Order of two Bloch levels at X in a face-centred cubic lattice with space group F4̄3c

A particle in the infinite continuum has H = −∇² + V, with

V = −25 C₁ − 8 C₂
C₁ = sin 2x sin 2y sin 2z
C₂ = cos 5x cos 3y cos z − cos 5x cos y cos 3z + cyclic

Lengths are in units of a/2π and energies of (2πħ/a)²/2m, for a cube of side a. Reciprocal vectors G = (h, j, l) have integer entries that are all even or all odd, and |G|² = h² + j² + l².

At Bloch vector k = (1, 0, 0), sector A is even under (x, y, z) → (−x, −y, z), and odd under (x + π, −z, −y). Sector B is odd under (x + π, −z, −y) and (−x, −y, z). Bound their lowest levels, E_A and E_B, and Δ = E_B − E_A. “+ cyclic” adds the two images, under x → y → z → x, of all the terms before it in its sum.

Bounds and percentage ranges are rounded outwards (lower limits down, upper ones up), and each term in a sum's upper bound is rounded up. Percentages and bounds on Δ come from the printed numbers.

Term by term V ≥ −(25×1 + 8×6) = −73, and subdividing the cell proves V ≥ v = −26.9.

Sector A has symmetrized waves of kinetic energy 1, 5, 9, …, of which nine are needed.

function | kinetic energy t | mean square
f₁ = cos x | 1 | 1/2
f₂ = sin x sin 2y sin 2z | 9 | 1/8
f₃ = sin 3x sin 2y sin 2z | 17 | 1/8
f₄ = cos 4x cos 3y cos z − cos 4x cos y cos 3z | 26 | 1/4
f₅ = cos 2x cos 5y cos z − cos 2x cos y cos 5z | 30 | 1/4
f₆ = cos 5y cos 3z − cos 3y cos 5z | 34 | 1/2
f₇ = cos 2x cos 5y cos 3z − cos 2x cos 3y cos 5z | 38 | 1/4
f₈ = cos 4x cos 5y cos z − cos 4x cos y cos 5z | 42 | 1/4
f₉ = cos 6x cos 3y cos z − cos 6x cos y cos 3z | 46 | 1/4

C₁f₁ = (1/2) f₂ + (1/2) f₃
C₂f₁ = (1/2) f₄ − (1/2) f₅ + (1/2) f₆ + (1/2) f₇ − (1/2) f₈ + (1/2) f₉
Vf₁ = −12.5 f₂ − 12.5 f₃ − 4 f₄ + 4 f₅ − 4 f₆ − 4 f₇ + 4 f₈ − 4 f₉

So f₁ has energy θ = 1, and squared couplings (after normalization) w₂ = 12.5²/4 = 39.0625, w₃ = 12.5²/4 = 39.0625, w₄ = 4²/2 = 8, w₅ = 4²/2 = 8, w₆ = 4² = 16, w₇ = 4²/2 = 8, w₈ = 4²/2 = 8 and w₉ = 4²/2 = 8. W = V − v is nonnegative with mean 26.9 in f₁, so Cauchy–Schwarz gives W ≥ |Wf₁⟩⟨Wf₁|/⟨f₁, Wf₁⟩ (Aronszajn). This rank-one term lifts the lowest level of −∇² + v from −25.9 to at least E, for any E between that and the next level, −21.9, at which Σ w/(t + v − E) ≤ 26.9²/(E + 25.9) − 26.9. At E = −21.91 the left side is 39.0625/4.01 + 39.0625/12.01 + 8/21.01 + 8/25.01 + 16/29.01 + 8/33.01 + 8/37.01 + 8/41.01 ≤ 9.742 + 3.253 + 0.381 + 0.320 + 0.552 + 0.243 + 0.217 + 0.196 = 14.904 and the right is at least 154.455, so E_A ≥ −21.91. V averages 0 in f₂, so f₁ + u f₂ has energy (1 − 6.25 u + 2.25 u²)/(1 + 0.25 u²), and u = 1.1 gives E_A ≤ −2.42.

Sector B starts at t = 1, 5, 9, …, of which eight are needed.

function | t | mean square
g₁ = sin x | 1 | 1/2
g₂ = cos x sin 2y sin 2z | 9 | 1/8
g₃ = cos 3x sin 2y sin 2z | 17 | 1/8
g₄ = sin 4x cos 3y cos z − sin 4x cos y cos 3z | 26 | 1/4
g₅ = sin 2x cos 5y cos z − sin 2x cos y cos 5z | 30 | 1/4
g₆ = sin 2x cos 5y cos 3z − sin 2x cos 3y cos 5z | 38 | 1/4
g₇ = sin 4x cos 5y cos z − sin 4x cos y cos 5z | 42 | 1/4
g₈ = sin 6x cos 3y cos z − sin 6x cos y cos 3z | 46 | 1/4

C₁g₁ = (1/2) g₂ − (1/2) g₃
C₂g₁ = −(1/2) g₄ + (1/2) g₅ + (1/2) g₆ − (1/2) g₇ + (1/2) g₈
Vg₁ = −12.5 g₂ + 12.5 g₃ + 4 g₄ − 4 g₅ − 4 g₆ + 4 g₇ − 4 g₈

Here θ = 1, and w₂ = 12.5²/4 = 39.0625, w₃ = 12.5²/4 = 39.0625, w₄ = 4²/2 = 8, w₅ = 4²/2 = 8, w₆ = 4²/2 = 8, w₇ = 4²/2 = 8 and w₈ = 4²/2 = 8. Now W has mean 26.9, and E = −21.91 lies between −25.9 and −21.9. The sum is 39.0625/4.01 + 39.0625/12.01 + 8/21.01 + 8/25.01 + 8/33.01 + 8/37.01 + 8/41.01 ≤ 9.742 + 3.253 + 0.381 + 0.320 + 0.243 + 0.217 + 0.196 = 14.352, against 26.9²/3.99 − 26.9 ≥ 154.455, so E_B ≥ −21.91. V averages 0 in g₂, so g₁ + u g₂ has energy (1 − 6.25 u + 2.25 u²)/(1 + 0.25 u²), and u = 1.1 gives E_B ≤ −2.42.

So far −19.49 ≤ Δ ≤ 19.49, which leaves the order open. Now let P project on a sector's n functions of least kinetic energy, listed above or not. Ritz's upper bound ignores the rest. Schur's lower bound keeps the couplings to them, but lowers V to −26.9 among them. Aronszajn's lowers W = V + 26.9 ≥ 0 to WP(PWP)⁻¹PW, and also bounds the second level, which Temple's inequality needs.

sector | n | Ritz (upper) | Schur | Aronszajn | Temple | (upper − best lower)/splitting | time
A | 1 | 1.00 | −21.91 | −21.91 | no bound | 4.1×10⁴% | 3 ms
A | 5 | −3.28 | −17.07 | −16.91 | no bound | 2.5×10⁴% | 4 ms
A | 12 | −5.52 | −10.45 | −9.22 | no bound | 6685% | 6 ms
A | 28 | −6.48 | −8.26 | −7.96 | −13.67 | 2674% | 9 ms
A | 63 | −7.17 | −7.42 | −7.40 | −8.87 | 416% | 23 ms
A | 139 | −7.330 | −7.342 | −7.342 | −7.483 | 22% | 66 ms
A | 209 | −7.3377 | −7.3399 | −7.3398 | −7.3742 | 3.8% | 0.1 s
B | 1 | 1.00 | −21.91 | −21.91 | no bound | 4.1×10⁴% | 3 ms
B | 5 | −3.28 | −17.34 | −16.92 | no bound | 2.5×10⁴% | 3 ms
B | 12 | −5.54 | −10.25 | −9.06 | no bound | 6360% | 5 ms
B | 28 | −6.47 | −8.03 | −7.79 | −13.27 | 2385% | 10 ms
B | 63 | −7.13 | −7.35 | −7.34 | −8.72 | 379% | 23 ms
B | 139 | −7.275 | −7.287 | −7.286 | −7.431 | 20% | 70 ms
B | 209 | −7.2824 | −7.2845 | −7.2844 | −7.3187 | 3.6% | 0.2 s

Hence 0.0533 ≤ Δ ≤ 0.0574, and A is lower. The table's percentages take the splitting as 0.05535.

First-order perturbation theory gives Δ = 0, missing the splitting. Second order gives 1 − 39.0625/8 − 39.0625/16 − 8/25 − 8/29 − 16/33 − 8/37 − 8/41 − 8/45 ≈ −7.9940 for A, which is provably too low, by 1139% to 1232% of |Δ|. For B it gives 1 − 39.0625/8 − 39.0625/16 − 8/25 − 8/29 − 8/37 − 8/41 − 8/45 ≈ −7.5092, which is provably too low, by 395% to 422% of |Δ|.

Against E_A ≈ −7.34, at n = 12 the Ritz value, −5.52, is 1.82 too high and the Schur bound, −10.45, is 3.11 too low. The omitted part of the state has mean kinetic energy 34 and mean potential −5 (uncertified), where the bound assumes −26.9. Giving every omitted function the least of their kinetic energies, 21, makes the Schur bound −14.65, which multiplies its error by 2.4. Using the floor −73 instead makes the Schur bound −52.69, which multiplies its error by 15.